He⁺ at 2 bohr from a hard wall, in an electric field of 0.02, m = 2: a lower bound from the local energy, built term by term

An electron moves at distance r from a nucleus of charge 2 fixed at the origin. An electric field of 0.02 is parallel to z. A hard wall confines it to z ≥ −2. E is the lowest level with angular momentum 2 about the z axis. In atomic units
  H = −∇²/2 + V, with V = z/50 − 2/r.
A large variational calculation gives E ≈ −0.143487 (computed). The task is to prove a lower bound without a basis set.

The configurations are |z| ≤ r with z ≥ −2. The lowest state is unique and has no nodes beyond those that its symmetry forces, so it is χ times a function of r and z, where χ = (x + iy)². As ∇²χ = 0, ∇²(χf) = χΔf, where Δf = ∇²f + 2∇χ·∇f/χ. Then
  |∇r|² = 1, |∇z|² = 1, ∇r·∇z = z/r, Δr = 6/r, Δz = 0.

The local energy of φ = χ exp(−S) is
  W = Hφ/φ = V + ΔS/2 − |∇S|²/2.
For any state ψ of this form, integration by parts gives ⟨ψ|H − W|ψ⟩ = ∫|∇ψ − ψ∇φ/φ|²/2 ≥ 0, so E ≥ inf W (Barta's inequality). Here S must be finite inside the region. It may have cusps, but no kink across a surface, which would add a delta function to W. W is concave in the coefficients of S, so optimizing them is a convex problem with one constraint for each configuration, and only a few constraints are active. Adding a multiple of f to S changes W at the rate Δf/2 − ∇S·∇f. It can raise the best bound by at most its coefficient times the sum of these rates, weighted by the active constraints' Lagrange multipliers. Limits are for ε → 0⁺. Where W diverges, the constraint is that its leading coefficient is not negative, and the rates are those of that coefficient. The rates use the printed coefficients. Multipliers and optimized values are only computed. The multipliers add up to 1, apart from those where W diverges, and negligible ones are left out. “Proved” means that W ≥ the bound, with its denominators cleared, was verified rigorously for all configurations by Bernstein subdivision. Proved bounds are rounded down, and the gaps and their percentages come from the bounds and E as printed.

Start with S = αr + βz + γ ln(2 + z), for which
  W = (3α − 2)/r − α²/2 + z/50 − γ/(2(2 + z)²) − (β + γ/(2 + z))²/2 − αz(β + γ/(2 + z))/r.
With γ = −0.4, β = 0.15 and α = 0.69, E ≥ −0.198 is proved, which leaves a gap of 0.055 to the computed E.
At the optimum, the active constraints are:
  (1) r = 1/ε + 0.6, z = 0.6 (far away, at 90° to +z): W → −α²/2 − β²/2 − 5βγ/13 − 25γ²/338 − 25γ/338 + 3/250, multiplier 0.57
  (2) r = 3, z = 3 (along +z): multiplier 0.24
  (3) r = 1.1, z = −1.1 (along −z): multiplier 0.19
Constraint (1) lies on r = 1/ε + z, where
  W → −α²/2 + z/50 − γ/(2(2 + z)²) − (β + γ/(2 + z))²/2.

Each new term comes from a scan of simple ones, with constants sized from the variational wave function. Every candidate in turn is added, with all the coefficients roughly optimized, and one is picked by how much of the gap it closes, with a penalty for a long Δf. The other candidates shown are sampled afterwards, favouring those that gain, but leaving out any that beat it or nearly tie. Pairs of the candidates shown are tried too, though some may be skipped. A pair is kept only if it looks clearly better than those tried that include the term picked and have no tiny coefficient. The search also tries dropping a term that it added earlier, or changing any constant in it. These tries are reported only when they are adopted.

Round 1. About 45 candidates are tried for a term δf, including these:
  f = z/(2 + r)², Δf = 6z/(2 + r)⁴ − 16z/(r(2 + r)³).
  f = 1/(2 + r + z), Δf = −6/(r(2 + r + z)²) + 4/(2 + r + z)³ + 4z/(r(2 + r + z)³).
  f = z²/(2 + r)², Δf = 2/(2 + r)² − 20z²/(r(2 + r)³) + 6z²/(2 + r)⁴.
  f = ln(2 + r + z), Δf = 6/(r(2 + r + z)) − 2/(2 + r + z)² − 2z/(r(2 + r + z)²).
  f = z²/(2 + r), Δf = 2/(2 + r) − 10z²/(r(2 + r)²) + 2z²/(2 + r)³.
  f = z/(10 + r²), Δf = 8r²z/(10 + r²)³ − 18z/(10 + r²)².
  f = z³/r², Δf = 6z/r² − 18z³/r⁴.
With all the coefficients optimized again:
  f | rates at (1), (2), (3) | weighted sum | best δ | bound
  z/(2 + r)² | 0, −0.044, 0.26 | 0.039 | 0.26 | −0.191
  1/(2 + r + z) | 0, 0.016, −0.68 | −0.13 | −1.4 | −0.157
  z²/(2 + r)² | 0, −0.23, −0.37 | −0.13 | −0.57 | −0.171
  ln(2 + r + z) | 0, −0.096, 1.4 | 0.24 | 0.50 | −0.164
  z²/(2 + r) | 0, −0.97, −0.78 | −0.38 | −0.19 | −0.179
  z/(10 + r²) | 0, −0.061, 0.14 | 0.012 | 0.31 | −0.195
  z³/r² | 0, −2.8, 6.4 | 0.54 | 0.0084 | −0.194
Keep 1/(2 + r + z), so that S = αr + βz + γ ln(2 + z) + δ/(2 + r + z).
With δ = −1.4, γ = −0.82, β = 0.146 and α = 0.653, E ≥ −0.1569 is proved, which leaves a gap of 0.013.
At the optimum, the active constraints are:
  (1) r = 5.5, z = 0.3 (at 87° to +z): multiplier 0.664
  (2) r = 3, z = 3 (along +z): multiplier 0.27
  (3) r = 2.77, z = −1.12 (at 114° to +z): multiplier 0.06
  (4) r = 1.68, z = −1.68 (along −z): multiplier 0.006
Constraint (2) lies on r = z, where
  W = (3α − 2)/z + z/50 − 3δ/(z(2 + 2z)²) + 4δ/(2 + 2z)³ − γ/(2(2 + z)²) − (α + β − 2δ/(2 + 2z)² + γ/(2 + z))²/2.

Round 2. About 45 candidates are tried for a term ηf, including these:
  f = z²/(2 + r)².
  f = ln(10 + r² − z²), Δf = 12/(10 + r² − z²) − 4r²/(10 + r² − z²)² + 4z²/(10 + r² − z²)².
  f = z³/r².
  f = 1/(1 + r − z), Δf = −6/(r(1 + r − z)²) + 4/(1 + r − z)³ − 4z/(r(1 + r − z)³).
  f = z², Δf = 2. It makes ε²W → −2η² at r = 1/ε, z = 1/ε, so η = 0.
  f = z/(100 + r²), Δf = 8r²z/(100 + r²)³ − 18z/(100 + r²)².
With all the coefficients optimized again:
  f | rates at (1), (2), (3), (4) | weighted sum | best η | bound
  z²/(2 + r)² | 0.019, −0.22, −0.064, −0.63 | −0.054 | −0.052 | −0.1550
  ln(10 + r² − z²) | −0.073, 0.6, 0.10, 0.6 | 0.12 | 0.023 | −0.1552
  z³/r² | 0.031, −2.7, 0.12, 6.6 | −0.66 | −0.0030 | −0.1554
  1/(1 + r − z) | 0.015, −1, 0.063, 0.28 | −0.25 | −0.024 | −0.1552
  z/(100 + r²) | 0.0011, −0.0074, 0.0095, 0.030 | −0.00052 | −10 | −0.1539
Keep z/(100 + r²), so that S = αr + βz + γ ln(2 + z) + δ/(2 + r + z) + ηz/(100 + r²).
With η = −10, δ = −1.7, γ = −0.85, β = 0.246 and α = 0.64, E ≥ −0.1543 is proved, which leaves a gap of 0.011.
The search went further, but those steps are left out, as each gained little or was not proved.

In all, S = 0.64r + 0.246z − 0.85 ln(2 + z) − 1.7/(2 + r + z) − 10z/(100 + r²)
gives E ≥ −0.1543. The gap is 20% of the first one.